Spin conditions in density-matrix bounds: the 2-aminoallyl radical (C₃H₆N) with C1–C2 at 2 Å, (5e, 5o)

The model geometry is Cs, with these bond lengths in Å: C1–C2, C2–C3 1.38; C2–N 1.39; C1–H1, C3–H5 1.07; C1–H2, C3–H6 1.07; N–H3, N–H4 1.01. Angles: C1–C2–N 119°, H3–N–C2 115°, H1–C1–C2 121°, H2–C1–C2 121°. Dihedrals: C1–C2–N–H3 23°, C3–C2–N–H3 −160°, H1–C1–C2–N 176°, H2–C1–C2–N −3°. From there C1–C2 is set to 2 Å, the pieces moving rigidly. H is the Coulomb Hamiltonian of 5 electrons in the 5 natural orbitals of a doublet CASSCF/6-31G solution, with 13 inner orbitals kept full. This finite model is defined by its integrals in double precision, and its lower bounds say nothing about the continuum.

Orbitals (main atomic weights):
1: σ(C1–C2); C1 2p 38%, C2 2p 36%
2: π(C2–C3); C3 2p 54%, C2 2p 41%
3: C1 2p
4: π*(C2–C3); C2 2p 51%, C3 2p 41%
5: σ*(C1–C2); C1 2p 34%, C2 2p 33%, C2 2s 15%

The determinant Φ with occupations |22100⟩ and unpaired spins up lies at −171.3109 hartree. E is H's lowest doublet eigenvalue, in millihartree (mEh) from there, and −E will be called the correlation energy. How much does each way of imposing the spin tighten the lower bound, and can the bounds order the doublet and the quartet of this H?

Energy bounds are rounded outwards (lower ones down, upper ones up). The gaps and percentages that follow come from the printed numbers.

⟨H⟩ is linear in the one- and two-electron density matrices (the moments), so its minimum under conditions that every state obeys is a lower bound, here certified in interval arithmetic. The minimizing moments are called the optimum. With annihilators a, occupations n = a†a and their total N, ⟨B†B⟩ ≥ 0 for any linear combination B of monomials aa (D), a†a† (Q) or a†a (G). For aaa (T1) or a†aa (T2), the three-electron terms cancel in ⟨B†B + BB†⟩ ≥ 0. T2′ is ⟨B†B + CC†⟩ ≥ 0, where C is of type a†aa and B adds single annihilators to it.

Full CI (75 doublet functions) gives a state Ψ with the leading weights |22100⟩ 0.894, |20120⟩ 0.040, |02102⟩ 0.032, |12101⟩ 0.012, |11111⟩ 0.0060, |21110⟩ 0.0052 and occupations 1.909, 1.895, 1.001, 0.104, 0.091. Ψ proves E ≤ −74.500 and is numerically exact, so a lower bound's gap to that is its own slack. The lowest quartet (led by |21110⟩ 0.876, |12101⟩ 0.060) is at most 99.803 and the lowest sextet (led by |11111⟩ 1.00) is at most 317.8.

With only ⟨X(N − 5)⟩ = 0, for X = 1 or a†a, every spin is admitted. ⟨X(S_z − 1/2)⟩ = 0 admits every S ≥ 1/2. ⟨S²⟩ = 3/4 can also be put on spin-averaged moments. One can also fix ⟨S²⟩ together with any S_z of the doublet. In the top component, S_z = 1/2, which is Ψ's and has 3 ↑ and 2 ↓ electrons, ⟨S₋S₊⟩ = 3/4 − 1/2×3/2 = 0, so ⟨XS₊⟩ = 0 as well.

Lower bounds on E, with gaps over the correlation energy:
imposed | moments | DQG | DQG+T1 | DQG+T1+T2′ | seconds | ⟨S²⟩ at DQG
no spin | 190 | −85.58 (15%) | −77.06 (3.4%) | −74.930 (0.58%) | 0.06/0.1/0.5 | 0.66
S², averaged | 190 | −85.08 (14%) | −76.288 (2.4%) | −74.930 (0.58%) | 0.06/0.1/0.4 | 0.75
S_z = 1/2 alone | 465 | −79.03 (6.1%) | −75.067 (0.76%) | −74.627 (0.17%) | 0.2/0.4/1.9 | 0.75
S², S_z = 1/2, S₊ | 465 | −78.92 (5.9%) | −75.057 (0.75%) | −74.620 (0.16%) | 0.2/0.4/3.1 | 0.75

The top component closes 58% of the averaged DQG gap.

With S_z = 1/2 alone, the DQG optimum breaks ⟨XS₊⟩ = 0 for X = a†₃↓a₃↑.
term of XS₊ | Ψ | that optimum
a†₁↑a†₃↓a₃↑a₁↓ | −0.004 | −0.005
a†₂↑a†₃↓a₃↑a₂↓ | −0.002 | −0.003
n₃↓ − n₃↑n₃↓ | 0.012 | 0.020
a†₃↓a†₄↑a₄↓a₃↑ | −0.002 | −0.002
a†₃↓a†₅↑a₅↓a₃↑ | −0.004 | −0.005
sum | 0.000 | 0.005

Even in the top component, the DQG optimum violates T1, for example on orbitals 2 [π(C2–C3)], 3 [C1 2p] and 4 [π*(C2–C3)]. Take B₁ = a₄↓a₄↑a₃↓ and B₂ = a₃↓a₃↑a₂↓ (braces are anticommutators).
rounded mean of | Ψ | DQG
{B₁†, B₁} = n₃↓n₄↑n₄↓ + (1−n₃↓)(1−n₄↑)(1−n₄↓) = 1 − n₃↓ − n₄↑ − n₄↓ + n₃↓n₄↑ + n₃↓n₄↓ + n₄↑n₄↓ | 0.9312 | 0.9322
{B₂†, B₂} = n₂↓n₃↑n₃↓ + (1−n₂↓)(1−n₃↑)(1−n₃↓) | 0.0017 | 0.0001
{B₁†, B₂} = [n₃↓ + (1−n₃↓)]a†₄↑a†₄↓a₃↑a₂↓ = a†₄↑a†₄↓a₃↑a₂↓ | −0.0384 | −0.0453
In the last column the cross term's size exceeds the Cauchy–Schwarz limit √(0.9322×0.0001) = 0.0097. For B = B₁ + 13B₂, ⟨B†B + BB†⟩ = 0.9322 + 169×0.0001 − 26×0.0453 = −0.2287, against 0.2201 in Ψ. Alone, this 2×2 block gives E ≥ −78.90, closing 0.5% of the gap.

There too, the DQG optimum violates T2, for example on orbitals 1 [σ(C1–C2)], 2 [π(C2–C3)], 3 [C1 2p], 4 [π*(C2–C3)] and 5 [σ*(C1–C2)]. Take B₁ = a†₃↓a₃↑a₁↑, B₂ = a†₂↓a₄↑a₁↑ and B₃ = a†₁↓a₅↑a₁↑.
rounded mean of | Ψ | DQG
{B₁†, B₁} = n₁↑n₃↑(1−n₃↓) + (1−n₁↑)(1−n₃↑)n₃↓ = n₃↓ + n₁↑n₃↑ − n₁↑n₃↓ − n₃↑n₃↓ | 0.9416 | 0.9396
{B₂†, B₂} = n₁↑(1−n₂↓)n₄↑ + (1−n₁↑)n₂↓(1−n₄↑) | 0.0822 | 0.0808
{B₃†, B₃} = n₁↑(1−n₁↓)n₅↑ + (1−n₁↑)n₁↓(1−n₅↑) | 0.0116 | 0.0100
{B₁†, B₂} = −[n₁↑ + (1−n₁↑)]a†₂↓a†₃↑a₄↑a₃↓ = −a†₂↓a†₃↑a₄↑a₃↓ | 0.0590 | 0.0652
{B₁†, B₃} = −[n₁↑ + (1−n₁↑)]a†₁↓a†₃↑a₅↑a₃↓ = −a†₁↓a†₃↑a₅↑a₃↓ | 0.0899 | 0.1022
{B₂†, B₃} = −[n₁↑ + (1−n₁↑)]a†₁↓a†₄↑a₅↑a₂↓ = −a†₁↓a†₄↑a₅↑a₂↓ | 0.0196 | 0.0229
For B = B₁ + 2B₂ − 8B₃, the last column gives ⟨B†B + BB†⟩ = 0.9396 + 4×0.0808 + 64×0.0100 + 4×0.0652 − 16×0.1022 − 32×0.0229 = −0.2044, against 0.1832 in Ψ. Alone, this 3×3 block gives E ≥ −78.65, closing 6.1% of the gap.

With averaged moments, the DQG optimum violates T1, for example on orbitals 1 [σ(C1–C2)], 3 [C1 2p] and 5 [σ*(C1–C2)]. Take B₁ = a₅↓a₅↑a₃↑ and B₂ = a₅↑a₃↓a₁↑.
rounded mean of | averaged Ψ | DQG
{B₁†, B₁} = n₃↑n₅↑n₅↓ + (1−n₃↑)(1−n₅↑)(1−n₅↓) = 1 − n₃↑ − n₅↑ − n₅↓ + n₃↑n₅↑ + n₃↑n₅↓ + n₅↑n₅↓ | 0.489 | 0.494
{B₂†, B₂} = n₁↑n₃↓n₅↑ + (1−n₁↑)(1−n₃↓)(1−n₅↑) | 0.010 | 0.002
{B₁†, B₂} = −[n₅↑ + (1−n₅↑)]a†₃↑a†₅↓a₃↓a₁↑ = −a†₃↑a†₅↓a₃↓a₁↑ | 0.055 | 0.073
In the last column the cross term's size exceeds the Cauchy–Schwarz limit √(0.494×0.002) = 0.031. For B = B₁ − 5B₂, ⟨B†B + BB†⟩ = 0.494 + 25×0.002 − 10×0.073 = −0.186, against 0.189 in the averaged Ψ.

The quartet is bounded with averaged moments and ⟨S²⟩ = 15/4. With the top component's bounds and the two trial energies, that encloses its height above the doublet.
conditions | quartet ≥ | at least | at most
DQG | 54.9 | 54.9 − (−74.500) = 129.400 | 99.803 − (−78.92) = 178.723
DQG+T1 | 70.6 | 70.6 − (−74.500) = 145.100 | 99.803 − (−75.057) = 174.860
DQG+T1+T2′ | 70.9 | 70.9 − (−74.500) = 145.400 | 99.803 − (−74.620) = 174.423
DQG proves that the doublet is the lower of the two in these orbitals, and the last rung pins the splitting to a width of 29.023, or 17% of the trial energies' difference.